Order of two Bloch levels at Γ in a base-centred orthorhombic lattice with space group Cmmm

A particle in the infinite continuum has H = −∇² + V, with

V = 0.4 C₁ − 0.2 C₂ − 0.4 C₃
C₁ = cos z
C₂ = cos 2x
C₃ = cos x cos y cos z

The coordinates are the phases bᵢ·r of the conventional cell's reciprocal basis, so ∇² = ∂x² + 1.5∂y² + 2∂z², with energies in units of ħ²b₁²/2m. Reciprocal vectors G = (h, j, l) have integer entries with h + j even, and |G|² = h² + 1.5j² + 2l².

At Bloch vector k = (0, 0, 0), sector A is even under (x, y, z) → (x, −y, z) and (x, y, −z), and odd under (−x, y, z). Sector B is even under (x, y, −z), and odd under (x, −y, z) and (−x, y, z). Bound their lowest levels, E_A and E_B, and Δ = E_B − E_A.

Bounds are rounded outwards (lower ones down, upper ones up). Percentages, and bounds on Δ for this V, come from the printed numbers.

Term by term, V ≥ v = −(0.4×1 + 0.2×1 + 0.4×1) = −1.

Sector A has symmetrized waves of kinetic energy 2.5, 4, 4.5, …, of which eleven are needed.

function | kinetic energy t | mean square
f₁ = sin x cos y | 2.5 | 1/4
f₂ = sin 2x | 4 | 1/2
f₃ = sin x cos y cos z | 4.5 | 1/8
f₄ = sin 2x cos z | 6 | 1/4
f₅ = sin 2x cos 2y | 10 | 1/4
f₆ = sin 3x cos y | 10.5 | 1/4
f₇ = sin x cos y cos 2z | 10.5 | 1/8
f₈ = sin 2x cos 2y cos z | 12 | 1/8
f₉ = sin 2x cos 2z | 12 | 1/4
f₁₀ = sin 3x cos y cos z | 12.5 | 1/8
f₁₁ = sin 2x cos 2y cos 2z | 18 | 1/8

C₁f₁ = f₃
C₂f₁ = −(1/2) f₁ + (1/2) f₆
C₃f₁ = (1/4) f₄ + (1/4) f₈
Vf₁ = 0.1 f₁ + 0.4 f₃ − 0.1 f₄ − 0.1 f₆ − 0.1 f₈
C₁f₃ = (1/2) f₁ + (1/2) f₇
C₂f₃ = −(1/2) f₃ + (1/2) f₁₀
C₃f₃ = (1/8) f₂ + (1/8) f₅ + (1/8) f₉ + (1/8) f₁₁
Vf₃ = 0.2 f₁ − 0.05 f₂ + 0.1 f₃ − 0.05 f₅ + 0.2 f₇ − 0.05 f₉ − 0.1 f₁₀ − 0.05 f₁₁

So f₁ has energy θ = 2.5 + 0.1 = 2.6, and squared couplings (after normalization) w₃ = 0.4²/2 = 0.08, w₄ = 0.1² = 0.01, w₆ = 0.1² = 0.01 and w₈ = 0.1²/2 = 0.005. Orthogonal to f₁ and f₃, H ≥ t + v ≥ 4 − 1 = 3. So E = 2.5541 is a lower bound if the Schur complement of H − E on f₁ and f₃ is nonnegative. Each other function lowers that by at most the product of its couplings over t + v − E, which leaves 1/4 × [[a, b], [b, c]], with
a = 0.0459 − 0.01/2.4459 − 0.01/6.9459 − 0.005/8.4459 ≥ 0.03977
c = 1.02295 − 0.005/0.4459 − 0.0025/6.4459 − 0.02/6.9459 − 0.0025/8.4459 − 0.005/8.9459 − 0.00125/14.4459 ≥ 1.00752
b = 0.2
As a > 0 and ac ≥ b², E_A ≥ 2.5541. From above, f₁ + u f₃ has energy (2.6 + 0.4 u + 2.3 u²)/(1 + 0.5 u²), and u = −0.2 gives E_A ≤ 2.5608.

Sector B starts at t = 2.5, 4.5, 10, …, of which eight are needed.

function | t | mean square
g₁ = sin x sin y | 2.5 | 1/4
g₂ = sin x sin y cos z | 4.5 | 1/8
g₃ = sin 2x sin 2y | 10 | 1/4
g₄ = sin 3x sin y | 10.5 | 1/4
g₅ = sin x sin y cos 2z | 10.5 | 1/8
g₆ = sin 2x sin 2y cos z | 12 | 1/8
g₇ = sin 3x sin y cos z | 12.5 | 1/8
g₈ = sin 2x sin 2y cos 2z | 18 | 1/8

C₁g₁ = g₂
C₂g₁ = −(1/2) g₁ + (1/2) g₄
C₃g₁ = (1/4) g₆
Vg₁ = 0.1 g₁ + 0.4 g₂ − 0.1 g₄ − 0.1 g₆
C₁g₂ = (1/2) g₁ + (1/2) g₅
C₂g₂ = −(1/2) g₂ + (1/2) g₇
C₃g₂ = (1/8) g₃ + (1/8) g₈
Vg₂ = 0.2 g₁ + 0.1 g₂ − 0.05 g₃ + 0.2 g₅ − 0.1 g₇ − 0.05 g₈

Here θ = 2.5 + 0.1 = 2.6, and w₂ = 0.4²/2 = 0.08, w₄ = 0.1² = 0.01 and w₆ = 0.1²/2 = 0.005. Keeping g₁ and g₂, with E = 2.5586 below 10 − 1:
a = 0.0414 − 0.01/6.9414 − 0.005/8.4414 ≥ 0.03936
c = 1.0207 − 0.0025/6.4414 − 0.02/6.9414 − 0.005/8.9414 − 0.00125/14.4414 ≥ 1.01678
b = 0.2
As a > 0 and ac ≥ b², E_B ≥ 2.5586. From above, g₁ + u g₂ has energy (2.6 + 0.4 u + 2.3 u²)/(1 + 0.5 u²), and u = −0.2 gives E_B ≤ 2.5608.

So far −0.0022 ≤ Δ ≤ 0.0067, which leaves the order open. Now let P project on a sector's n functions of least kinetic energy, listed above or not. Ritz's upper bound ignores the rest. Schur's lower bound keeps the couplings to them, but lowers V to −1 among them. Aronszajn's lowers W = V + 1 ≥ 0 to WP(PWP)⁻¹PW, and also bounds the second level, which Temple's inequality needs.

sector | n | Ritz (upper) | Schur | Aronszajn | Temple | (upper − best lower)/splitting | time
A | 1 | 2.600 | 2.512 | 2.518 | 2.337 | 2475% | 5 ms
A | 3 | 2.5607 | 2.5541 | 2.5543 | 2.5412 | 193% | 5 ms
A | 7 | 2.55615 | 2.55546 | 2.55547 | 2.55197 | 21% | 4 ms
A | 16 | 2.55553677 | 2.55553643 | 2.55553643 | 2.55553185 | 0.010% | 5 ms
A | 36 | 2.55553645 | 2.55553644 | 2.55553644 | 2.55553644 | 0.00030% | 7 ms
B | 1 | 2.600 | 2.516 | 2.522 | 2.509 | 2354% | 4 ms
B | 3 | 2.5608 | 2.5586 | 2.5586 | 2.5531 | 66% | 4 ms
B | 7 | 2.5588552 | 2.5588497 | 2.5588497 | 2.5588169 | 0.17% | 4 ms
B | 16 | 2.55885018 | 2.55885009 | 2.55885009 | 2.55884924 | 0.0027% | 5 ms

Hence 0.00331364 ≤ Δ ≤ 0.00331374, and A is lower. Among all the levels at this k (uncertified), E_A is band 6 and E_B is band 7.

First-order perturbation theory gives Δ = 0, missing the splitting. Second order gives 2.6 − 0.08/2 − 0.01/3.5 − 0.01/8 − 0.005/9.5 ≈ 2.555367 for A, which is provably too low, by about 5.1% of |Δ|. For B it gives 2.6 − 0.08/2 − 0.01/8 − 0.005/9.5 ≈ 2.558224, which is provably too low, by about 19% of |Δ|.

By Hellmann–Feynman, ⟨C⟩ is a level's slope in that term's amplitude. The means in the converged states are uncertified, and the last column is proved.

term | mean in f₁ | in state A | in g₁ | in state B | Δ without the term
C₁ | 0 | −0.19 | 0 | −0.19 | [0.00301, 0.00302]
C₂ | −1/2 | −0.49 | −1/2 | −0.49 | [0.00312, 0.00313]
C₃ | 0 | 0.02 | 0 | 0.003 | [−0.000001, 0.000001]